The second heavy-hole miniband of a GaAs/AlGaAs superlattice with three layers in 8.3 nm

At zero in-plane momentum, a heavy hole's envelope u(z) has H = −(d/dz) p (d/dz) + V, with p = (38.1/m) meV nm² for a relative mass m. These model layers repeat without end:

layer | material | d (nm) | V (meV) | m
1 | Al0.3Ga0.7As | 1.5 | 150 | 0.38
2 | GaAs | 6 | 0 | 0.35
3 | Al0.1Ga0.9As | 0.8 | 50 | 0.36

Enclose miniband 2 for all Bloch vectors, in meV.

All bounds are rounded outwards (lower ones down, upper ones up). Widths, gaps and percentages come from the printed bounds.

A free (Neumann) cut lets u jump, so it can only lower the levels. A hard (Dirichlet) one forces u = 0, and can only raise them. Neither leaves any dependence on the Bloch vector. Cutting all three interfaces leaves boxes with levels V + p(jπ/d)², from j = 0 if free and j = 1 if hard. Here p ≈ 100.3, 108.86, 105.8 and pπ²/d² ≈ 440, 29.8, 1632. Rounded outwards, the free levels start 0, 29, 50 and the hard ones 30, 120, 269.

Each level is certified by a count. A layer's solution with end values u and w gives ⟨H − E⟩ = a(u² + w²) − 2buw, where q = √(|E − V|/p), a = pq cot qd and b = pq/sin qd (hyperbolic if E < V). Adding these forms gives an exact Schur complement, a cyclic matrix in which neighbouring interfaces couple by −b (the last by +b if u is antiperiodic). So the levels below E number Σ ⌊qd/π⌋, over layers with E > V, plus that matrix's negative pivots (Wittrick–Williams).

By Floquet theory the bottom of miniband 2 is the second antiperiodic level. At E = 55.2, with p and q unrounded in the later columns:

layer | E − V | q | qd | a | b
1 | −94.8 | 0.9724 | 1.459 | 108.643 | 47.941
2 | 55.2 | 0.7121 | 4.273 | 36.474 | −85.669
3 | 5.2 | 0.2217 | 0.177 | 130.902 | 132.988

From the interface before layer 1, the diagonal is 239.545, 145.117, 167.376 and the corner entry 132.988. These rounded entries have pivots 240, 136, 0.51, of the same signs as the exact ones, so the count is 1 + 0 = 1 and the bottom is above 55.2.

The top of miniband 2 is the second periodic level. At E = 69.8:

layer | E − V | q | qd | a | b
1 | −80.2 | 0.8944 | 1.342 | 102.83 | 50.33
2 | 69.8 | 0.8008 | 4.805 | −8.05 | −87.54
3 | 19.8 | 0.4325 | 0.346 | 126.97 | 134.97

From the interface before layer 1, the diagonal is 229.80, 94.78, 118.92 and the corner entry −134.97. These rounded entries have pivots 230, 83.8, −0.49, of the same signs as the exact ones, so the count is 1 + 1 = 2 and the top is below 69.8.

Bisecting on the same count gives the levels for each choice of cut:

cut at | bottom ≥ | top ≤ | excess over the last row's width | time
every interface | 29 | 120 | 530% | –
middle of layer 1 only | 55.12 | 69.99 | 3.0% | 47 ms on average
middle of layer 2 only | 18.2 | 72.3 | 275% | –
middle of layer 3 only | 49.3 | 80.0 | 113% | –
no cut | 55.29 | 69.73 | – | 22 ms

With no cut, the bottom is also at most 55.30 and the top at least 69.72, so the width lies in [14.42, 14.44]. Miniband 1 ends in [17.56, 17.57], so the gap below lies in [37.72, 37.74]. Miniband 3 starts in [116.73, 116.74], so the gap above lies in [47.00, 47.02].